The Neumann gap of a polyomino of 13 squares

· · · · A ·
· · B C D E
· F G H I ·
J K L M · ·

With ∂ψ/∂n = 0 on the boundary of these 13 unit squares, the continuum −∇² has λ₁ = 0. Bound λ₂. Does the Payne–Weinberger bound for convex regions survive?

Bounds are rounded outwards (lower ones down, upper ones up). Widths come from the printed bounds.

Let m be the mean of ψ on a square. Over adjacent pairs, Σ(m − m′)² ≤ ∫|∇ψ|², and the variance within the squares is at most ∫|∇ψ|²/π². Adding the variances between and within them gives 1/λ₂ ≤ 1/a + 1/π², where a is the gap of the squares' graph Laplacian.

Dropping BG, DI, FK and GL leaves a tree. Join every pair of squares by its path. By Cauchy–Schwarz, 13/a is at most the largest total length of the paths through one link.

link | smaller side | sizes | each side's summed distances to it | total length
CH | ABCDE | 5, 8 | 6, 14 | 5×8 + 8×6 + 5×14 = 158
HM | JKLM | 4, 9 | 6, 15 | 4×9 + 9×6 + 4×15 = 150
LM | JKL | 3, 10 | 3, 24 | 3×10 + 10×3 + 3×24 = 132
CD | ADE | 3, 10 | 2, 23 | 3×10 + 10×2 + 3×23 = 119
KL | JK | 2, 11 | 1, 34 | 2×11 + 11×1 + 2×34 = 101
GH | FG | 2, 11 | 1, 22 | 2×11 + 11×1 + 2×22 = 77
JK | J | 1, 12 | 0, 45 | 12 + 45 = 57
AD | A | 1, 12 | 0, 34 | 12 + 34 = 46
DE | E | 1, 12 | 0, 34 | 12 + 34 = 46
FG | F | 1, 12 | 0, 33 | 12 + 33 = 45
BC | B | 1, 12 | 0, 27 | 12 + 27 = 39
HI | I | 1, 12 | 0, 24 | 12 + 24 = 36

So a ≥ 13/158 and λ₂ ≥ 0.0815. The full Laplacian has the diagonal (1, 2, 3, 4, 1, 2, 4, 4, 2, 1, 3, 3, 2). With 0.263 taken off it, the pivots are 0.737, 1.74, 2.16, 1.92, 0.215, 1.74, 2.31, 1.93, −2.49, 0.737, 0.701, 0.441, 0.032. Only I's is negative, so a > 0.263 and λ₂ ≥ 0.256. From above, try a bilinear ψ with these corner values:

  ·   ·   ·   · −19 −18   ·
  ·   ·   1  −2 −13 −18 −19
  ·  13   7   0  −8 −14 −20
 22  17  11   4  −3 −10   ·
 22  19  13   6   3   ·   ·

Summed from A to M, ∫|∇ψ|² = (114 + 262 + 624 + 304 + 112 + 312 + 390 + 460 + 376 + 106 + 240 + 318 + 262)/6 = 1940/3, ∫ψ² = (10452 + 208 + 1500 + 6472 + 11392 + 5340 + 1284 + 340 + 2944 + 14452 + 8220 + 2760 + 352)/36 = 16429/9 and ∫ψ = 3/4. Without its mean, ψ gives λ₂ ≤ 0.355. On triangles of diameter h, Crouzeix–Raviart elements with Liu's correction, and conforming linear ones, give these lower and upper bounds:

h | edges | lower | upper | width/upper | time
1 | 88 | 0.286 | 0.354 | 19% | 7 ms
1/2 | 332 | 0.303 | 0.329 | 7.9% | 10 ms
1/4 | 1288 | 0.3101 | 0.3197 | 3.0% | 30 ms
1/8 | 5072 | 0.3128 | 0.3166 | 1.2% | 0.2 s (also bounding λ₃ to λ₆)

The farthest corners are 6 apart across and 3 in height. For a convex region, Payne and Weinberger would give λ₂ ≥ π²/45 = 0.219. Here it happens to hold, since λ₂ ≥ 0.3128.